Ranking 4 shapes of H₆⁵⁺

Shape I: Sites 1–6 are fixed in the xy plane at (0,3), (1,2), (2,1), (3,0), (4,1) and (6,1), with x in units of 1.1 and y in units of 1.1√3.
Shape II: Sites 1–6 are fixed in the xy plane at (0,2), (1,1), (2,0), (2,2), (3,3) and (4,4), with x in units of 1.1 and y in units of 1.1√3.
Shape III: Sites 1–6 are fixed in the xy plane at (0,1), (1,2), (3,0), (3,2), (4,1) and (5,2), with x in units of 1.1 and y in units of 1.1√3.
Shape IV: Sites 1–6 are fixed in the xy plane at (0,0), (1,1), (3,1), (5,1), (7,1) and (8,0), with x in units of 1.1 and y in units of 1.1√3.
Each site holds a proton. An electron in ℝ³ has H = −½Δ − Σ Zᵢ/rᵢ in atomic units, Zᵢ being the 6 charges and rᵢ its distances to them. How do I, II, III and IV rank by the ground energy E, and by E + U with the nuclear repulsion U?

Bounds are rounded outwards (lower ones down, upper ones up). Differences and the percentage come from the printed bounds.

First, each one's point group, its repulsion, and the upper bound from an atomic orbital exp(−Zᵢrᵢ) on the best site:
I (Cs): U = 6/2.2 + 2/√14.52 + 3/4.4 + 2/√33.88 + 1/6.6 + 1/√58.08 is in [4.56028, 4.56029]. Site 3 feels the potential 3/2.2 + 2/4.4 ≈ 1.82, and gives E ≤ −2.26.
II (Cs): U = 6/2.2 + 2/√14.52 + 3/4.4 + 2/√33.88 + 1/6.6 + 1/√62.92 is in [4.55514, 4.55515]. Site 4 feels the potential 3/2.2 + 1/3.81 + 1/4.4 ≈ 1.85, and gives E ≤ −2.29.
III (Cs): U = 6/2.2 + 4/√14.52 + 4/4.4 + 1/√33.88 is in [4.85789, 4.85790]. Site 4 feels the potential 3/2.2 + 2/3.81 ≈ 1.89, and gives E ≤ −2.33.
IV (C₂v): U = 5/2.2 + 2/√14.52 + 2/4.4 + 2/√33.88 + 1/6.6 + 2/√62.92 + 1/8.8 is in [4.11302, 4.11303]. Site 3 feels the potential 2/2.2 + 1/3.81 + 1/4.4 + 1/5.82 ≈ 1.57, and gives E ≤ −2.03.

By Lieb's monotonicity theorem, E can't fall if none of the 15 distances shrinks. No matching of equal nuclei does that for any two of I, II, III and IV.

Write E = −k²/2. Relative to −½Δ + k²/2, each k/rᵢ has the eigenvalue 1/n on the nth shell of Sturmians (hydrogen orbitals with exponent k) about its site. Raising these to 1/(N+1) past shell N can only strengthen the attraction, and dropping them only weaken it, so finite matrices enclose E (Birman–Schwinger). The table has these enclosures, and how many of the 6 pairs they order.
N | I | II | III | IV | by E | by E+U | time
2 | [−3.66, −1.45] | [−3.66, −1.45] | [−3.66, −1.47] | [−3.63, −1.23] | 0 | 0 | 0.2 s
4 | [−2.63, −2.06] | [−2.63, −2.05] | [−2.65, −2.19] | [−2.45, −1.72] | 0 | 0 | 0.2 s
6 | [−2.49, −2.30] | [−2.49, −2.31] | [−2.547, −2.457] | [−2.24, −1.99] | 3 | 3 | 0.3 s
8 | [−2.459, −2.405] | [−2.459, −2.406] | [−2.532, −2.502] | [−2.191, −2.111] | 5 | 5 | 1.1 s
10 | [−2.451, −2.429] | [−2.452, −2.430] | [−2.527, −2.512] | [−2.179, −2.144] | 5 | 5 | 3.9 s

N = 10 leaves open I/II in E, and I/II in E + U. The ground state is invariant under its point group, and the same shells give a floor ρ under the second invariant level. So an invariant Gaussian trial function with variance σ² has Temple's E ≥ ⟨H⟩ − σ²/(ρ − ⟨H⟩).
I: 492 functions (32 s) give E ≤ ⟨H⟩ ≤ −2.443862 and σ² ≤ 5.21×10⁻⁵; with ρ = −2.13, E(I) ≥ −2.443862 − 5.21×10⁻⁵/0.313862 ≥ −2.44403.
II: 492 functions (29 s) give E ≤ ⟨H⟩ ≤ −2.444056 and σ² ≤ 5.21×10⁻⁵; with ρ = −2.12, E(II) ≥ −2.444056 − 5.21×10⁻⁵/0.324056 ≥ −2.44422.

With the best bounds above, the differences in E are II − III in [0.067, 0.083], I − II in [0.00002, 0.00036] and IV − I in [0.264, 0.301]. So III < II < I < IV. The widest enclosure is 11% of the least difference between III and IV, 0.333. Despite a smaller U, II binds the electron better than I. The differences in E + U are II − IV in [0.141, 0.178], I − II in [0.00515, 0.00551] and III − I in [0.214, 0.230]. So IV < II < I < III.